Two-electron density-matrix bounds for InH₃ with In–H at 2.1 Å, (6e, 7o)

The model geometry is planar D3h, with these bond lengths in Å: each In–H 1.73. From there In–H1, In–H2 and In–H3 are set to 2.1 Å, the pieces moving rigidly. H is the Coulomb Hamiltonian of 6 electrons in the 7 natural orbitals of a ¹A₁ CASSCF/def2-SVP (core potential on In) solution, with 9 inner orbitals (4 a₁, 1 a₂, 2 b₁, 2 b₂) kept full. This finite model is defined by its integrals in double precision, and its lower bounds say nothing about the continuum.

Orbitals (C2v labels; main atomic weights):
1 (a₁): σ(In–H); In 5s 61%, H 1s 38%
2 (a₁): σ(In–H1); H1 1s 42%, In 5p 36%
3 (b₂): σ(In–H2, In–H3); H2/H3 1s 63%, In 5p 36%
4 (a₁): σ*(In–H); H 1s 61%, In 5s 37%
5 (a₁): σ*(In–H1); In 5p 58%, H1 1s 25%
6 (b₂): σ*(In–H2, In–H3); In 5p 58%, H2/H3 1s 37%
7 (b₁): In 5pπ

The determinant Φ with occupations |2220000⟩ lies at −190.8412 hartree. E is H's lowest singlet eigenvalue, in millihartree (mEh) from there, and −E will be called the correlation energy. How closely does each positivity condition bound E, and what does it forbid?

Energy bounds are rounded outwards (lower ones down, upper ones up). The gaps and percentages that follow come from the printed numbers, and are rounded down where marked ≥.

⟨H⟩ is linear in the one- and two-electron density matrices (the moments), so its minimum under conditions that every state obeys is a lower bound, here certified in interval arithmetic. The minimizing moments are called the optimum. With annihilators a, occupations n = a†a and their total N, ⟨B†B⟩ ≥ 0 for any linear combination B of monomials aa (D), a†a† (Q) or a†a (G). For aaa (T1) or a†aa (T2), the three-electron terms cancel in ⟨B†B + BB†⟩ ≥ 0. The moments are spin-invariant, and obey the sum rules ⟨X(N − 6)⟩ = ⟨XS_z⟩ = 0 for X = 1 or a†a. So the 6 electrons form 6 singlet and 9 triplet pairs, and the 8 holes 10 and 18. The 245 distinct moments fill blocks of these sizes.
operators | A₁ | A₂ | B₁ | B₂
D, Q, spin 0 | 14 | 2 | 4 | 8
D, Q, spin 1 | 7 | 2 | 4 | 8
G, spin 0 | 21 | 4 | 8 | 16
G, spin 1 | 21 | 4 | 8 | 16
T1, spin 1/2 | 40 | 16 | 20 | 36
T1, spin 3/2 | 8 | 8 | 7 | 12
T2, spin 1/2 | 124 | 48 | 61 | 110
T2, spin 3/2 | 48 | 24 | 27 | 48

H couples Φ by V = 72 mEh to a function with occupations |2202000⟩ that lies Δ = 635 above it, so those two alone reach about Δ/2 − √(V² + Δ²/4) = −8.1. Full CI (152 ¹A₁ functions) gives a state Ψ with the leading weights |2220000⟩ 0.904, |2202000⟩ 0.016, |2022000⟩ 0.016, |2111010⟩ 0.011, |1121100⟩ 0.0099, |1211010⟩ 0.0099 and occupations 1.960, 1.922, 1.922, 0.113, 0.038, 0.038, 0.008. Ψ proves E ≤ −72.0708 and is numerically exact, so a lower bound's gap to that is its own slack. Among cheaper upper bounds, CISD (35 functions) gives −67.7, CISDT (80 functions) gives −68.9 and CISDTQ (130 functions) gives −72.003.

In the ladder, Pauli caps each spin orbital at one electron. An eigenvalue is the least value of a condition's mean square over B with coefficients of norm 1, and the last column has those below −10⁻⁵ of the next two conditions, at each optimum.
conditions | E ≥ | gap | gap over −E | seconds | eigenvalues
D | −1109 | 1036.9292 | 1439% | 0.03 | Q −1.1, G −2.4
D+Pauli | −1037 | 964.9292 | 1339% | 0.04 | Q −0.98, G −1.6
DQ | −123.5 | 51.4292 | 71% | 0.05 | G −0.26, T1 −0.11
DG | −80.75 | 8.6792 | 12% | 0.08 | Q −0.043, T1 −0.049
DQG | −78.81 | 6.7392 | 9.4% | 0.1 | T1 −0.012, T2 −0.018
DQG+T1 | −74.31 | 2.2392 | 3.1% | 0.2 | T2 −0.0038
DQG+T2 | −72.2238 | 0.1530 | 0.21% | 0.9 | T1 −0.00012
DQG+T1+T2 | −72.2004 | 0.1296 | 0.18% | 1 | –

D alone lets orbital 1 [σ(In–H)] hold 2.69 electrons, and Pauli closes 6.9% of the D gap.

The D+Pauli optimum violates Q, for example on orbitals 1 [σ(In–H)] and 2 [σ(In–H1)]. Take B₁ = a†₂↑a†₂↓ and B₂ = a†₁↑a†₂↓.
rounded mean of | Ψ | D+Pauli
B₁†B₁ = (1−n₂↑)(1−n₂↓) = 1 − n₂↑ − n₂↓ + n₂↑n₂↓ | 0.027 | 0.031
B₂†B₂ = (1−n₁↑)(1−n₂↓) = 1 − n₁↑ − n₂↓ + n₁↑n₂↓ | 0.006 | −0.127
B₁†B₂ = −(1 − n₂↓)a†₁↑a₂↑ | −0.006 | 0.424
The last column's −0.127 for B₂ is already impossible, and the cross term makes it worse. For B = B₁ − B₂, ⟨B†B⟩ = 0.031 − 0.127 − 2×0.424 = −0.944, against 0.045 in Ψ. In all, Q closes 95% of the D+Pauli gap. Imposing this 2×2 block alone gives E ≥ −982, or 6.0% of the gain from Q. All of Q on these 2 orbitals gives E ≥ −874, or 18% of that gain.

The DQ optimum violates G, for example on orbital 7 [In 5pπ]. For B = a†₇↑a₇↓, B†B = (1−n₇↑)n₇↓ = n₇↓ − n₇↑n₇↓ has the rounded mean 0.000 in Ψ, but −0.051 in that optimum. In all, G closes 87% of the DQ gap. Imposing this inequality alone gives E ≥ −121.4, or 4.7% of the gain from G.

The DG optimum violates Q, for example on orbitals 2 [σ(In–H1)], 3 [σ(In–H2, In–H3)] and 4 [σ*(In–H)]. Take B₁ = a†₄↑a†₄↓, B₂ = a†₃↑a†₃↓ and B₃ = a†₂↑a†₂↓.
rounded mean of | Ψ | DG
B₁†B₁ = (1−n₄↑)(1−n₄↓) = 1 − n₄↑ − n₄↓ + n₄↑n₄↓ | 0.923 | 0.915
B₂†B₂ = (1−n₃↑)(1−n₃↓) = 1 − n₃↑ − n₃↓ + n₃↑n₃↓ | 0.027 | 0.024
B₃†B₃ = (1−n₂↑)(1−n₂↓) = 1 − n₂↑ − n₂↓ + n₂↑n₂↓ | 0.027 | 0.024
B₁†B₂ = a₄↓a₄↑a†₃↑a†₃↓ = a†₃↑a†₃↓a₄↓a₄↑ | −0.122 | −0.135
B₁†B₃ = a₄↓a₄↑a†₂↑a†₂↓ = a†₂↑a†₂↓a₄↓a₄↑ | −0.122 | −0.135
B₂†B₃ = a₃↓a₃↑a†₂↑a†₂↓ = a†₂↑a†₂↓a₃↓a₃↑ | 0.013 | −0.020
For B = B₁ + 3B₂ + 3B₃, the last column gives ⟨B†B⟩ = 0.915 + 9×0.024 + 9×0.024 − 6×0.135 − 6×0.135 − 18×0.020 = −0.633, against 0.179 in Ψ. In all, Q closes 22% of the DG gap. Imposing this 3×3 block alone gives E ≥ −80.58, or 8.8% of the gain from Q. All of Q on these 3 orbitals gives E ≥ −80.58, or 8.8% of that gain.

The DQG optimum violates T1, for example on orbitals 2 [σ(In–H1)], 3 [σ(In–H2, In–H3)] and 4 [σ*(In–H)]. For B = a₄↓a₃↑a₂↑ (braces are anticommutators), {B†, B} = n₂↑n₃↑n₄↓ + (1−n₂↑)(1−n₃↑)(1−n₄↓) = 1 − n₂↑ − n₃↑ − n₄↓ + n₂↑n₃↑ + n₂↑n₄↓ + n₃↑n₄↓ has the mean 0.006 in Ψ, but −0.005 in that optimum. In all, T1 closes 67% of the DQG gap. Imposing this inequality alone gives E ≥ −78.75, or 1.3% of the gain from T1. All of T1 on these 3 orbitals gives E ≥ −78.68, or 2.9% of that gain.

The DQG optimum violates T2, for example on orbitals 2 [σ(In–H1)], 3 [σ(In–H2, In–H3)], 4 [σ*(In–H)] and 7 [In 5pπ]. Take B₁ = a†₇↓a₂↓a₂↑, B₂ = a†₇↓a₃↓a₃↑ and B₃ = a†₇↓a₄↓a₄↑.
rounded mean of | Ψ | DQG
{B₁†, B₁} = n₂↑n₂↓(1−n₇↓) + (1−n₂↑)(1−n₂↓)n₇↓ = n₇↓ + n₂↑n₂↓ − n₂↑n₇↓ − n₂↓n₇↓ | 0.945 | 0.947
{B₂†, B₂} = n₃↑n₃↓(1−n₇↓) + (1−n₃↑)(1−n₃↓)n₇↓ | 0.945 | 0.947
{B₃†, B₃} = n₄↑n₄↓(1−n₇↓) + (1−n₄↑)(1−n₄↓)n₇↓ | 0.039 | 0.032
{B₁†, B₂} = [(1−n₇↓) + n₇↓]a†₂↑a†₂↓a₃↓a₃↑ = a†₂↑a†₂↓a₃↓a₃↑ | 0.013 | 0.015
{B₁†, B₃} = [(1−n₇↓) + n₇↓]a†₂↑a†₂↓a₄↓a₄↑ = a†₂↑a†₂↓a₄↓a₄↑ | −0.122 | −0.139
{B₂†, B₃} = [(1−n₇↓) + n₇↓]a†₃↑a†₃↓a₄↓a₄↑ = a†₃↑a†₃↓a₄↓a₄↑ | −0.122 | −0.139
For B = B₁ + B₂ + 6B₃, the last column gives ⟨B†B + BB†⟩ = 0.947 + 0.947 + 36×0.032 + 2×0.015 − 12×0.139 − 12×0.139 = −0.260, against 0.392 in Ψ. In all, T2 closes 98% of the DQG gap. Imposing this 3×3 block alone gives E ≥ −78.59, or 3.3% of the gain from T2. All of T2 on these 4 orbitals gives E ≥ −78.33, or 7.3% of that gain.

The DQG+T1 optimum violates T2, for example on orbitals 4 [σ*(In–H)], 5 [σ*(In–H1)] and 6 [σ*(In–H2, In–H3)]. Take B₁ = a†₆↓a₆↑a₅↑, B₂ = a†₆↓a₆↑a₄↑ and B₃ = a†₅↓a₅↑a₄↑.
rounded mean of | Ψ | DQG+T1
{B₁†, B₁} = n₅↑n₆↑(1−n₆↓) + (1−n₅↑)(1−n₆↑)n₆↓ = n₆↓ + n₅↑n₆↑ − n₅↑n₆↓ − n₆↑n₆↓ | 0.01054 | 0.01071
{B₂†, B₂} = n₄↑n₆↑(1−n₆↓) + (1−n₄↑)(1−n₆↑)n₆↓ | 0.00225 | 0.00144
{B₃†, B₃} = n₄↑n₅↑(1−n₅↓) + (1−n₄↑)(1−n₅↑)n₅↓ | 0.00225 | 0.00144
{B₁†, B₂} = [n₆↑(1−n₆↓) − (1−n₆↑)n₆↓]a†₅↑a₄↑ = (n₆↑ − n₆↓)a†₅↑a₄↑ | −0.00415 | −0.00418
{B₁†, B₃} = −[n₅↑ + (1−n₅↑)]a†₅↓a†₆↑a₆↓a₄↑ = −a†₅↓a†₆↑a₆↓a₄↑ | 0.00415 | 0.00418
{B₂†, B₃} = [n₄↑ + (1−n₄↑)]a†₅↓a†₆↑a₆↓a₅↑ = a†₅↓a†₆↑a₆↓a₅↑ | −0.00180 | −0.00080
For B = B₁ + B₂ − B₃, the last column gives ⟨B†B + BB†⟩ = 0.01071 + 0.00144 + 0.00144 − 2×0.00418 − 2×0.00418 + 2×0.00080 = −0.00153, against 0.00204 in Ψ. In all, T2 closes 94% of the DQG+T1 gap. Imposing this 3×3 block alone gains next to nothing. All of T2 on these 3 orbitals gives E ≥ −74.26, or 2.4% of the gain from T2.

The optima's moments, here and above, are uncertified. In this selection, n with no arrow counts both spins, and S is an orbital's spin.
rounded mean of | Ψ | DQG+T1+T2 | DQG+T1 | DQG | DQ
n₁ | 1.960 | 1.960 | 1.958 | 1.953 | 1.875
n₂, n₃ | 1.922 | 1.921 | 1.916 | 1.913 | 1.852
n₄ | 0.113 | 0.113 | 0.119 | 0.116 | 0.185
n₅, n₆ | 0.038 | 0.038 | 0.038 | 0.042 | 0.064
n₇ | 0.008 | 0.009 | 0.015 | 0.020 | 0.109
a†₄↑a†₄↓a₂↓a₂↑ | −0.122 | −0.122 | −0.125 | −0.139 | −0.212
a†₅↑a†₅↓a₂↓a₂↑ | −0.064 | −0.064 | −0.066 | −0.071 | −0.118
a†₇↑a†₇↓a₁↓a₁↑ | −0.060 | −0.061 | −0.075 | −0.094 | −0.269
S₄·S₅ | −0.015 | −0.015 | −0.015 | −0.015 | 0.008
S₂·S₃ | −0.010 | −0.010 | −0.010 | −0.012 | −0.038

So −72.2004 ≤ E ≤ −72.0708. CISD provably holds at least 67.7/78.81 ≥ 85.9% of the correlation energy by DQG, and 67.7/72.2004 ≥ 93.7% by DQG+T1+T2.